Bounds on the magnetization of the Hubbard model on a chain with four-rings, hexagons and five sites per cell at n = 1

Spin-½ electrons move on an infinite one-dimensional lattice with sites A, B, C, D and E in each cell. Each cell's bonds, with the far end's cell offset in brackets, are of four types:
  α: A–B
  β: A–C, B–D
  γ: C–E, E–D(1)
  δ: A–A(1), B–B(1)
Coordination numbers are 4 for A and B, and 2 for C, D and E.

  H = −Σ_bonds t T_ij + Σ_sites (U/2) q_i²,

with T_ij = Σ_σ (c†_iσ c_jσ + h.c.) and q_i = n_i − 1. Here t = 1 and U = 10. There is n = 1 electron per site. Let m be twice the total Sᶻ per site, and e(m) the lowest energy per site at that m. How large can m be in a ground state, with and without a field term −b m?

Bounds are rounded outwards (lower ones down, upper ones up), and the lines' intercepts down; a tiny safety margin can shift even round values. Percentages come from the printed numbers, and the percentage of saturation is rounded up.

Lower bounds come from Anderson's argument. In a symmetry-averaged state equivalent terms have equal means, so one cell of H − 2bSᶻ has the same mean as any cluster operator h with the same total coefficient for each type of term. That mean is at least the lowest level of h over all particle numbers, or the sum of these if several clusters share h. The equivalent sites are A ~ B and C ~ D. The coefficients are optimized on the sites A0 B0 C0 E0 (I) and A0 B0 A1 B1 (II), and then on A0 A1 B1 C1 E1 A2 D2, there with T_ij and S_i·S_j allowed on further pairs (S_i the spin at i), in 3 s a point. Sites are named by position, so B1 is site B of cell 1. Upper bounds are from matrix-product states of bond dimension up to 56. The gap between the two is given relative to the energy 0.333 that the lowest trial state gains over uncorrelated sites, filled at random so as to minimize just the on-site terms. These have energy 0.

At m = 1/5, with sites numbered from 1 as listed, the coefficients on four sites, at b = 0.15, round to
  h on I = −0.05 T_12 − 2 T_13 − 2 T_34 + 0.51 q_1² + 10 q_3² + 5 q_4² + 0.2 Sᶻ_1 − 0.01 Sᶻ_2 − 0.6 Sᶻ_3 − 0.3 Sᶻ_4.
  h on II = −0.95(T_12 + T_34)/2 − 2(T_13 + T_24)/2 + 9.49(q_1² + q_2² + q_3² + q_4²)/4 − 0.79(Sᶻ_1 + Sᶻ_2 + Sᶻ_3 + Sᶻ_4)/4.
With 0, 1, 2, … electrons the lowest levels are about 15.51, 4.19, −1.00, −1.915, −1.920, −1.915, −1.00, 4.19, 15.51 on I; 9.49, 5.54, 2.29, 0.13, −1.512, 0.13, 2.29, 5.54, 9.49 on II. The proved minima give e ≥ [−1.9198 − 1.5122 + 0.15]/5 ≥ −0.657. A separate certificate, not shown, has less rounded coefficients, and its own minima over all particle numbers give −0.656.

At m = 13/15, the coefficients on four sites, at b = 1.13, round to
  h on I = −2 T_13 − 2 T_34 − 0.07 q_1² + 10 q_3² + 5 q_4² − 0.82 Sᶻ_1 − 4.52 Sᶻ_3 − 2.26 Sᶻ_4.
  h on II = −(T_12 + T_34)/2 − 2(T_13 + T_24)/2 + 10.07(q_1² + q_2² + q_3² + q_4²)/4 − 3.7(Sᶻ_1 + Sᶻ_2 + Sᶻ_3 + Sᶻ_4)/4.
The levels are about 14.93, 1.79, −3.804, −3.804, −3.804, −3.804, −3.804, 1.79, 14.93 on I; 10.07, 5.59, 2.11, −0.37, −1.852, −0.37, 2.11, 5.59, 10.07 on II. The proved minima give e ≥ [−3.8045 − 1.8516 + 1.13 × 13/3]/5 ≥ −0.152. A separate certificate with less rounded coefficients gives −0.151.

The table's other lower bounds, including all those on 7 sites, come from separate certificates that are not shown. Unless stated otherwise, what follows uses the better lower bound in each row. Full polarization is m = 1. Each certificate holds at every m, as a line of slope b below e(m).
m | lower bound, 4 sites | lower bound, 7 sites | upper bound | gap | the better bound's line
0 | −0.672 | −0.395 | −0.333 | 19% | −0.395
1/5 | −0.656 | −0.384 | −0.313 | 21% | −0.412 + 0.137m
2/5 | −0.548 | −0.336 | −0.268 | 20% | −0.454 + 0.293m
3/5 | −0.394 | −0.273 | −0.207 | 20% | −0.475 + 0.336m
4/5 | −0.227 | −0.186 | −0.127 | 18% | −0.926 + 0.925m
13/15 | −0.151 | −0.124 | −0.091 | 9.9% | −0.926 + 0.925m
The fully polarized state is a single product state, with e(1) = 0 exactly.

Without a field, no line may lie above a trial energy at the ground state's m. Here the state with m = 0 reaches −0.333, so m ≤ (−0.333 + 0.454)/0.293 ≤ 0.42. That is 42% of saturation at most. The lattice is bipartite with equal sublattices and half filled, so by Lieb's theorem finite periodic samples of even length have singlet ground states. By convexity and spin reversal e(0) is the minimum, so full polarization costs at least 0.000 + 0.333 = 0.333 and at most 0.000 + 0.395 = 0.395 per site. To beat the state with m = 13/15, saturation needs b ≥ (0.000 + 0.091)/(2/15) ≥ 0.682.

In a field, m minimizes e − bm. A line a + sm and a trial value Φ of e − bm then require a + (s − b)m ≤ Φ.
  At b = 0.2 the state with m = 1/5 reaches −0.353, so m ≤ (−0.353 + 0.926)/(0.925 − 0.2) ≤ 0.80.
  At b = 0.4 the state with m = 3/5 reaches −0.447, so m ≥ (−0.447 + 0.412)/(0.137 − 0.4) ≥ 0.13 and m ≤ (−0.447 + 0.926)/(0.925 − 0.4) ≤ 0.92.
  At b = 0.6 the state with m = 13/15 reaches −0.611, so m ≥ (−0.611 + 0.475)/(0.336 − 0.6) ≥ 0.51 and m ≤ (−0.611 + 0.926)/(0.925 − 0.6) ≤ 0.97.
  At b = 0.7 the state with m = 1 reaches −0.700, so m ≥ (−0.700 + 0.475)/(0.336 − 0.7) ≥ 0.61.

Convexity also brackets the field that holds a given m between chords (lower limits under 0.01 are left out):
  m = 1/5: b ≤ (−0.127 + 0.384)/0.6 ≤ 0.43
  m = 2/5: b ≤ (−0.127 + 0.336)/0.4 ≤ 0.53
  m = 3/5: b ≥ (−0.273 + 0.333)/0.6 ≥ 0.10 and b ≤ (−0.091 + 0.273)/(4/15) ≤ 0.69
  m = 4/5: b ≥ (−0.186 + 0.313)/0.6 ≥ 0.21 and b ≤ (0.000 + 0.186)/0.2 ≤ 0.93
  m = 13/15: b ≥ (−0.124 + 0.207)/(4/15) ≥ 0.31 and b ≤ (0.000 + 0.124)/(2/15) ≤ 0.93